The magnetization curve of the spin-(½, ½, 3/2, ½, ½) Heisenberg kagome strip

Each cell n ∈ ℤ has spins aₙ, bₙ, cₙ, dₙ and fₙ of lengths ½, ½, 3/2, ½ and ½ (ħ = 1), and

H = H₀ − h Sᶻ_total, with H₀ = Σₙ [aₙ·cₙ + bₙ·cₙ + cₙ·dₙ + cₙ·fₙ − aₙ·dₙ − bₙ·fₙ + dₙ·aₙ₊₁ + fₙ·bₙ₊₁].

Bound M, the ground state's Sᶻ per cell, for h ≥ 0.

Bounds on energies, M and h are rounded outwards (lower ones down, upper ones up). Widths come from the printed bounds.

Let e(h) be the ground-state energy per cell. At h = 2.4, the translates of

K = a₁·c₁ + b₁·c₁ + c₁·d₁ + c₁·f₁ − a₁·d₁ − b₁·f₁ + d₁·a₂ + f₁·b₂ − 1.75 aᶻ₁ − 0.65 aᶻ₂ − 1.75 bᶻ₁ − 0.65 bᶻ₂ − 2.4 cᶻ₁ − 2.4 dᶻ₁ − 2.4 fᶻ₁

add up to H. The lowest sectors of K begin at −6.811 for total Sᶻ = ½ (56 states), −7.250 for 3/2 (42), −7.3122 for 5/2 (22) and −6.811 for 7/2 (7). So e(2.4) ≥ −7.313.

Below, L ≤ e comes in the same way from clusters of up to ten spins, with optimized weights. These are separate certificates, which are not printed, and L(2.4) = −7.192 improves on the bound from K. A matrix-product state with ⟨H₀⟩ ≤ ε and magnetization m (both rounded safely) gives e ≤ U = ε − hm, rounded up. Reversing all spins shows that M ≥ 0 for h > 0. A ground state at h is a trial state at h′, so (h′ − h)M ≤ U(h) − L(h′), and the best h′ on each side gives the last column. A cluster certificate proves M = 3.5 for h > 4.001.

h | ε | m | U | L | proved M
0 | −5.359 | 0 | −5.359 | −5.48 | within ±0.31
0.4 | −5.3258 | 0.1492 | −5.3854 | −5.503 | 0 to 0.52
0.8 | −5.1542 | 0.426 | −5.495 | −5.604 | 0.01 to 0.77
1.2 | −4.9428 | 0.6315 | −5.7006 | −5.801 | 0.24 to 1.07
1.6 | −4.4141 | 1.0093 | −6.0289 | −6.128 | 0.56 to 1.41
2 | −3.731 | 1.3885 | −6.508 | −6.591 | 0.95 to 1.71
2.4 | −3.1418 | 1.6547 | −7.113 | −7.192 | 1.30 to 2.04
2.8 | −2.0591 | 2.0709 | −7.8576 | −7.929 | 1.66 to 2.42
3.2 | −0.7818 | 2.5 | −8.7818 | −8.825 | 2.13 to 2.63
3.6 | −0.0382 | 2.7099 | −9.7938 | −9.83 | 2.42 to 3.02
4 | 3.00001 | 3.5 | −10.99999 | −11.00001 | 2.92 to 3.5
4.4 | 3 | 3.5 | −12.4 | −12.4 | 3.5

The trial magnetization rises at every step of this grid until it saturates.

At h = 2, the rows 1.6 and 2.4 give (−6.128 + 6.508)/0.4 ≤ M ≤ (−6.508 + 7.192)/0.4. That interval depends on the cluster (a run of sites in the order a₁, b₁, c₁, d₁, f₁, a₂, …) as follows. The row a₁…b₂ beats the −7.313 of K on the same cluster, because K has simple weights in place of the optimal ones.

best of up to three clusters of each length, by the sum of both L | L(1.6) | L(2.4) | M(2) | width, as a part of saturation | time
a₁…b₂ | −6.287 | −7.287 | 0.55 to 1.95 | 40% | 0.1 s
a₁…c₂ | −6.181 | −7.247 | 0.81 to 1.85 | 30% | 0.5 s
a₁…d₂ | −6.156 | −7.209 | 0.88 to 1.76 | 25% | 1 s
first table (up to 10 spins) | −6.128 | −7.192 | 0.95 to 1.71 | 22% | 2 s

The rounded table can't prove an exactly flat plateau, but it limits how wide one can be. A state of magnetization M has ⟨H₀⟩ ≥ L + hM for every row of the first table. To be a ground state it must lie at or below every trial energy, which is possible only between the fields listed here for chosen values of M.

M | ⟨H₀⟩ ≥ | lowest h | highest h
1/2 | −5.201 | (−5.201 + 5.3258)/(0.5 − 0.1492) ≥ 0.35 | (−4.4141 + 5.201)/(1.0093 − 0.5) ≤ 1.55
3/2 | −3.591 | (−3.591 + 4.4141)/(1.5 − 1.0093) ≥ 1.67 | (−2.0591 + 3.591)/(2.0709 − 1.5) ≤ 2.69
5/2 | −0.825 | (−0.825 + 2.0591)/(2.5 − 2.0709) ≥ 2.87 | (−0.0382 + 0.825)/(2.7099 − 2.5) ≤ 3.75